Order of two Bloch levels at R in a tetragonal lattice with space group P4₂/mnm

A particle in the infinite continuum has H = −∇² + V, with

V = −4 C₁ + 2 C₂
C₁ = sin x sin y cos z
C₂ = cos 2x cos y cos z + cos x cos 2y cos z

The coordinates are the phases bᵢ·r of the cell's reciprocal basis, so ∇² = ∂x² + ∂y² + 1.5∂z², with energies in units of ħ²b₁²/2m. Reciprocal vectors G = (h, j, l) have integer entries, and |G|² = h² + j² + 1.5l².

At Bloch vector k = (1/2, 0, 1/2), sector A is odd under (x, y, z) → (x + π, −y + π, z + π) and (−x, −y, −z). Sector B is even under (−x, −y, −z), and odd under (x + π, −y + π, z + π). Bound their lowest levels, E_A and E_B, and Δ = E_B − E_A.

Bounds are rounded outwards (lower ones down, upper ones up), and each term in a sum's upper bound is rounded up. Percentages and bounds on Δ come from the printed numbers.

Term by term V ≥ −(4×1 + 2×2) = −8, and subdividing the cell proves V ≥ v = −4.64.

Sector A has symmetrized waves of kinetic energy 0.625, 1.625, 1.625, …, of which 13 are needed.

function | kinetic energy t | mean square
f₁ = sin(x/2 + z/2) | 0.625 | 1/2
f₂ = cos(x/2 + z/2) sin y | 1.625 | 1/4
f₃ = sin(3x/2 + z/2) cos y | 3.625 | 1/4
f₄ = cos(3x/2 − z/2) sin y | 3.625 | 1/4
f₅ = sin(x/2 + z/2) cos 2y | 4.625 | 1/4
f₆ = cos(x/2 − 3z/2) sin y | 4.625 | 1/4
f₇ = sin(3x/2 − z/2) cos 2y | 6.625 | 1/4
f₈ = cos(3x/2 + 3z/2) sin y | 6.625 | 1/4
f₉ = sin(3x/2 − 3z/2) cos y | 6.625 | 1/4
f₁₀ = sin(5x/2 − z/2) cos y | 7.625 | 1/4
f₁₁ = sin(x/2 − 3z/2) cos 2y | 7.625 | 1/4
f₁₂ = sin(3x/2 + 3z/2) cos 2y | 9.625 | 1/4
f₁₃ = sin(5x/2 + 3z/2) cos y | 10.625 | 1/4

C₁f₁ = (1/4) f₂ − (1/4) f₄ + (1/4) f₆ − (1/4) f₈
C₂f₁ = −(1/4) f₃ − (1/4) f₅ + (1/4) f₇ − (1/4) f₉ + (1/4) f₁₀ − (1/4) f₁₁ + (1/4) f₁₂ + (1/4) f₁₃
Vf₁ = −f₂ − 0.5 f₃ + f₄ − 0.5 f₅ − f₆ + 0.5 f₇ + f₈ − 0.5 f₉ + 0.5 f₁₀ − 0.5 f₁₁ + 0.5 f₁₂ + 0.5 f₁₃

So f₁ has energy θ = 0.625, and squared couplings (after normalization) w₂ = 1²/2 = 0.5, w₃ = 0.5²/2 = 0.125, w₄ = 1²/2 = 0.5, w₅ = 0.5²/2 = 0.125, w₆ = 1²/2 = 0.5, w₇ = 0.5²/2 = 0.125, w₈ = 1²/2 = 0.5, w₉ = 0.5²/2 = 0.125, w₁₀ = 0.5²/2 = 0.125, w₁₁ = 0.5²/2 = 0.125, w₁₂ = 0.5²/2 = 0.125 and w₁₃ = 0.5²/2 = 0.125. W = V − v is nonnegative with mean 4.64 in f₁, so Cauchy–Schwarz gives W ≥ |Wf₁⟩⟨Wf₁|/⟨f₁, Wf₁⟩ (Aronszajn). This rank-one term lifts the lowest level of −∇² + v from −4.015 to at least E, for any E between that and the next level, −3.015, at which Σ w/(t + v − E) ≤ 4.64²/(E + 4.015) − 4.64. At E = −3.05 the left side is 0.5/0.035 + 0.625/2.035 + 0.625/3.035 + 0.75/5.035 + 0.25/6.035 + 0.125/8.035 + 0.125/9.035 ≤ 14.286 + 0.308 + 0.206 + 0.149 + 0.042 + 0.016 + 0.014 = 15.021 and the right is at least 17.67, so E_A ≥ −3.05. V averages −0.25 in f₂, so f₁ + u f₂ has energy (0.625 − u + 0.6875 u²)/(1 + 0.5 u²), and u = 0.85 gives E_A ≤ 0.20.

Sector B starts at t = 0.625, 1.625, 1.625, …, of which 13 are needed.

function | t | mean square
g₁ = cos(x/2 + z/2) | 0.625 | 1/2
g₂ = sin(x/2 + z/2) sin y | 1.625 | 1/4
g₃ = cos(3x/2 + z/2) cos y | 3.625 | 1/4
g₄ = sin(3x/2 − z/2) sin y | 3.625 | 1/4
g₅ = cos(x/2 + z/2) cos 2y | 4.625 | 1/4
g₆ = sin(x/2 − 3z/2) sin y | 4.625 | 1/4
g₇ = cos(3x/2 − z/2) cos 2y | 6.625 | 1/4
g₈ = sin(3x/2 + 3z/2) sin y | 6.625 | 1/4
g₉ = cos(3x/2 − 3z/2) cos y | 6.625 | 1/4
g₁₀ = cos(5x/2 − z/2) cos y | 7.625 | 1/4
g₁₁ = cos(x/2 − 3z/2) cos 2y | 7.625 | 1/4
g₁₂ = cos(3x/2 + 3z/2) cos 2y | 9.625 | 1/4
g₁₃ = cos(5x/2 + 3z/2) cos y | 10.625 | 1/4

C₁g₁ = (1/4) g₂ + (1/4) g₄ + (1/4) g₆ + (1/4) g₈
C₂g₁ = (1/4) g₃ + (1/4) g₅ + (1/4) g₇ + (1/4) g₉ + (1/4) g₁₀ + (1/4) g₁₁ + (1/4) g₁₂ + (1/4) g₁₃
Vg₁ = −g₂ + 0.5 g₃ − g₄ + 0.5 g₅ − g₆ + 0.5 g₇ − g₈ + 0.5 g₉ + 0.5 g₁₀ + 0.5 g₁₁ + 0.5 g₁₂ + 0.5 g₁₃

Here θ = 0.625, and w₂ = 1²/2 = 0.5, w₃ = 0.5²/2 = 0.125, w₄ = 1²/2 = 0.5, w₅ = 0.5²/2 = 0.125, w₆ = 1²/2 = 0.5, w₇ = 0.5²/2 = 0.125, w₈ = 1²/2 = 0.5, w₉ = 0.5²/2 = 0.125, w₁₀ = 0.5²/2 = 0.125, w₁₁ = 0.5²/2 = 0.125, w₁₂ = 0.5²/2 = 0.125 and w₁₃ = 0.5²/2 = 0.125. Now W has mean 4.64, and E = −3.05 lies between −4.015 and −3.015. The sum is 0.5/0.035 + 0.625/2.035 + 0.625/3.035 + 0.75/5.035 + 0.25/6.035 + 0.125/8.035 + 0.125/9.035 ≤ 14.286 + 0.308 + 0.206 + 0.149 + 0.042 + 0.016 + 0.014 = 15.021, against 4.64²/0.965 − 4.64 ≥ 17.67, so E_B ≥ −3.05. V averages 0.25 in g₂, so g₁ + u g₂ has energy (0.625 − u + 0.9375 u²)/(1 + 0.5 u²), and u = 0.64 gives E_B ≤ 0.31.

So far −3.25 ≤ Δ ≤ 3.36, which leaves the order open. Now let P project on a sector's n functions of least kinetic energy, listed above or not. Ritz's upper bound ignores the rest. Schur's lower bound keeps the couplings to them, but lowers V to −4.64 among them. Aronszajn's lowers W = V + 4.64 ≥ 0 to WP(PWP)⁻¹PW, and also bounds the second level, which Temple's inequality needs.

sector | n | Ritz (upper) | Schur | Aronszajn | Temple | (upper − best lower)/splitting | time
A | 1 | 0.63 | −3.18 | −3.05 | no bound | 8.4×10⁴% | 4 ms
A | 3 | 0.20 | −2.26 | −2.07 | no bound | 5.2×10⁴% | 5 ms
A | 7 | −0.01 | −1.09 | −0.88 | no bound | 2.0×10⁴% | 5 ms
A | 17 | −0.28 | −0.49 | −0.46 | −1.48 | 4123% | 7 ms
A | 41 | −0.382 | −0.399 | −0.398 | −0.548 | 366% | 13 ms
A | 91 | −0.39352 | −0.39440 | −0.39437 | −0.41015 | 19% | 33 ms
A | 202 | −0.3942499 | −0.3942565 | −0.3942563 | −0.3944695 | 0.15% | 0.1 s
A | 280 | −0.39425529 | −0.39425582 | −0.39425582 | −0.39427735 | 0.012% | 0.3 s
B | 1 | 0.63 | −3.18 | −3.05 | no bound | 8.4×10⁴% | 4 ms
B | 3 | 0.31 | −2.24 | −2.06 | no bound | 5.4×10⁴% | 5 ms
B | 7 | 0.02 | −1.15 | −0.92 | no bound | 2.2×10⁴% | 5 ms
B | 17 | −0.29 | −0.49 | −0.47 | −0.98 | 4123% | 7 ms
B | 41 | −0.382 | −0.405 | −0.403 | −0.534 | 481% | 14 ms
B | 91 | −0.39812 | −0.39872 | −0.39870 | −0.40601 | 13% | 34 ms
B | 202 | −0.3986160 | −0.3986224 | −0.3986223 | −0.3987622 | 0.14% | 0.1 s
B | 280 | −0.39862131 | −0.39862177 | −0.39862177 | −0.39863442 | 0.011% | 0.3 s

Hence −0.00436648 ≤ Δ ≤ −0.00436549, and B is lower. The table's percentages take the splitting as 0.004365985. Among all the levels at this k (uncertified), E_A is shared by bands 3 and 4 and E_B is shared by bands 1 and 2.

First-order perturbation theory gives Δ = 0, missing the splitting. Second order gives 0.625 − 0.5/1 − 0.625/3 − 0.625/4 − 0.75/6 − 0.25/7 − 0.125/9 − 0.125/10 ≈ −0.4267 for A, which is provably too low, by about 743% of |Δ|. For B it gives 0.625 − 0.5/1 − 0.625/3 − 0.625/4 − 0.75/6 − 0.25/7 − 0.125/9 − 0.125/10 ≈ −0.4267, which is provably too low, by about 643% of |Δ|.

Against E_B ≈ −0.399, at n = 7 the Ritz value, 0.015, is 0.414 too high and the Schur bound, −1.143, is 0.744 too low. The omitted part of the state has mean kinetic energy 5.9 and mean potential −1.2 (uncertified), where the bound assumes −4.64. Giving every omitted function the least of their kinetic energies, 4.625, makes the Schur bound −1.576, which multiplies its error by 1.6. Using the floor −8 instead makes the Schur bound −3.666, which multiplies its error by 4.4.